A band-filling lower bound for the Hubbard model on the square lattice with diagonal bonds at n = 1

Spin-½ electrons move on an infinite two-dimensional lattice. The bond vectors, in the lattice basis, are of two types:
  α (sides): (1,0), (0,1), with t = 1
  β (diagonals): (1,1), (1,−1), with t = −0.5
Each site has eight bonds.

  H = −Σ_bonds t T_ij + Σ_sites U d_i,

with T_ij = Σ_σ (c†_iσ c_jσ + h.c.), n_i = n_i↑ + n_i↓ and d_i = n_i↑ n_i↓. Here U = 2. There is n = 1 electron per site, and e is the ground-state energy per site. How well does Pauli's principle for the Hubbard operators bound e?

Bounds are rounded outwards (lower ones down, upper ones up). Gaps and percentages come from the printed numbers.

All sites are equivalent, so a ground state averaged over lattice symmetries and spin rotations has ⟨n_iσ⟩ = 1/2. Split c_σ into ξ_σ = c_σ(1 − n_−σ) and η_σ = c_σ n_−σ. Their mean anticommutators are 1/2 and 1/2, with no cross term. On a site Σ_σ η†η = 2d and ξ†η = 0, so for any μ and λ, H − μN is a quadratic form in (ξ, η). Each level ε of the hopping matrix gives it the block [[ε − μ, ε − λ], [ε − λ, ε − μ + 1]]. Since 0 ≤ A†A ≤ {A, A†} for any sum A of these operators, the matching block of occupations lies between 0 and diag(1/2, 1/2). Its least energy f is the sum of the negative eigenvalues of that diagonal matrix times the form's block. They solve E² − τE + D = 0, with τ the product's trace and D its determinant. With both spins,
  e ≥ μ + 2 avg f(ε),
where avg is the mean over the levels.

The band is ε = −2 cos k₁ − 2 cos k₂ + cos(k₁ + k₂) + cos(k₁ − k₂). Let w sum the products of t over the walks of j steps from the origin to each site. By j:
    1: 1 on (−1,0), (0,−1), (0,1), (1,0); −0.5 on (−1,−1), (−1,1), (1,−1), (1,1). Σw² = 5.
    2: 5 on (0,0); 2 on 4 sites; −2 on 4 sites; 1.5 on 4 sites; −1 on 8 sites; 0.25 on 4 sites. Σw² = 74.25.
    3: 13.5 on 4 sites; −12 on (0,0); −10.125 on 4 sites; −6 on 4 sites; 5.25 on 8 sites; −3 on 4 sites; 2.5 on 4 sites; −1.875 on 8 sites; 0.75 on 8 sites; −0.125 on 4 sites. Σw² = 1741.25.
    4: 74.25 on (0,0); −57 on 4 sites; 51 on 4 sites; 38.5 on 4 sites; −32 on 8 sites; 19 on 4 sites; −15 on 4 sites; 13 on 8 sites; −8 on 8 sites; 4.375 on 4 sites; −3.5 on 8 sites; 3 on 4 sites; 1.75 on 8 sites; −0.5 on 8 sites; 0.0625 on 4 sites. Σw² ≈ 47479.
The moment M_j = avg ε^j is (−1)^j w at the start, and M_2j = Σw². These and longer walks give M_1 = 0, M_2 = 5, M_3 = 12, M_4 = 74.25, M_5 = 330, M_6 = 1741.25, M_7 = 8925 and M_8 ≈ 47479. Numbers marked ≈ are rounded from exact fractions, which the later steps use.

A site's |t| add up to 6, so x = ε/6 lies in [−1, 1], and any polynomial p(x) ≤ f there gives a bound. It suffices that p ≤ 0, p ≤ τ and p² − τp + D ≥ 0, which exact root isolation confirms. The mean of x^j is M_j/6^j, shown rounded where it is long.
  μ = 0.5, λ = 0: τ = ε, D = −0.0625, p = −3.924x² + 3x − 0.601, and 0.5 + 2(−0.601 − 3.924 × 5/36) gives e ≥ −1.7920.
  μ = −0.4, λ = −0.9: τ = ε + 0.9, D = −0.0625, p = −3.805x⁴ + 7.069x³ − 4.207x² + 0.895x − 0.097, and −0.4 + 2(−0.097 − 4.207 × 5/36 + 7.069 × 1/18 − 3.805 × 11/192) gives e ≥ −1.4132.
  μ = −0.4, λ = −0.9: τ = ε + 0.9, D = −0.0625, p = 4.887x⁶ − 6.943x⁵ − 2.907x⁴ + 8.689x³ − 4.455x² + 0.806x − 0.087, and −0.4 + 2(−0.087 − 4.455 × 5/36 + 8.689 × 1/18 − 2.907 × 11/192 − 6.943 × 55/1296 + 4.887 × 0.037321) gives e ≥ −1.4037.
For the last, with each entry rounded from its exact value:
ε | τ | D | roots | f | p
−6 | −5.100 | −0.063 | −5.112, 0.012 | −5.112 | −5.114
−4.5 | −3.600 | −0.063 | −3.617, 0.017 | −3.617 | −5.266
−3 | −2.100 | −0.063 | −2.129, 0.029 | −2.129 | −2.578
−1.5 | −0.600 | −0.063 | −0.691, 0.091 | −0.691 | −0.706
0 | 0.900 | −0.063 | −0.065, 0.965 | −0.065 | −0.087
1.5 | 2.400 | −0.063 | −0.026, 2.426 | −0.026 | −0.045
3 | 3.900 | −0.063 | −0.016, 3.916 | −0.016 | −0.034
4.5 | 5.400 | −0.063 | −0.012, 5.412 | −0.012 | −0.020
6 | 6.900 | −0.063 | −0.009, 6.909 | −0.009 | −0.010

Upper bounds come from trial states. Uncorrelated sites, filled at random so as to minimize just the on-site terms, have energy 0. A Hartree–Fock state with no appreciable local spins and about equal densities on all sites gives e ≤ −1.2202. Separate strips holding 3/4 of the bonds, in matrix-product states of bond dimension 50, give e ≤ −1.0428. A gap is the distance from a lower bound to −1.2202, relative to the energy 1.2202 gained over the uncorrelated sites.

Higher degrees use longer walks:
highest degree allowed | μ | λ | lower bound | gap | seconds
2 | 0.5 | 0 | −1.7920 | 47% | 0.2
4 | −0.4 | −0.9 | −1.4132 | 16% | 0.2
6 | −0.4 | −0.9 | −1.4037 | 15% | 0.2
8 | −0.32 | −0.84 | −1.3887 | 14% | 0.2
12 | −0.28 | −0.8 | −1.3628 | 12% | 0.4
16 | −0.33 | −0.85 | −1.3578 | 11% | 0.9
24 | −0.28 | −0.83 | −1.3557 | 11% | 0.8

Bounding the two parts of H separately gives −1.7325 for the free band (at degree 24) and 0 for the on-site term, a gap of 42%. The table's last row closes 74% of that. With λ = μ, so that no multiple of ξ†η = 0 is added to H − μ Σ c†c, degree 24 gives −1.5469 in place of −1.3557.

Anderson's bound instead spreads one cell of H − μN over equivalent terms of an operator h on the sites 00 01 02 10 11 12, numbered from 1, and takes its lowest level over all particle numbers. Sites are named by position, so 10 is the site at (1,0). The best weights, at μ = −0.6, round to
  h = −1.01(T_12 + T_23 + T_45 + T_56)/4 − 0.46(T_14 + T_36)/2 − 0.53 T_25 + (T_15 + T_24 + T_26 + T_35)/4 + 0.73(d_1 + d_3 + d_4 + d_6)/4 + 1.27(d_2 + d_5)/2 + 0.4(n_1 + n_3 + n_4 + n_6)/4 + 0.2(n_2 + n_5)/2.
With 0, 1, 2, … electrons the lowest levels are about 0.00, −0.43, −0.68, −0.81, −0.94, −0.985, −1.004, −0.999, −0.997, −0.54, −0.04, 1.51, 3.20. The proved minimum gives e ≥ −1.0039 − 0.6 = −1.6039. A separate certificate, not shown, has less rounded coefficients, and its own minimum over all particle numbers gives −1.6019.
Below, U varies, and new upper bounds are from mean-field states.
U | separate parts | degree 24 | cluster | upper bound
0.5 | −1.7325 | −1.6173 | −1.8920 | −1.5952
1 | −1.7325 | −1.5171 | −1.7898 | −1.4702
2 | −1.7325 | −1.3557 | −1.6019 | −1.2202
4 | −1.7325 | −1.1223 | −1.2861 | −0.7969
8 | −1.7325 | −0.8290 | −0.8535 | −0.4658
The cluster never beats the degree-24 bound here.

Result: −1.3557 ≤ e ≤ −1.2202, a gap of 11%. The lower bound comes from band filling at degree 24, by a separate certificate that is not shown.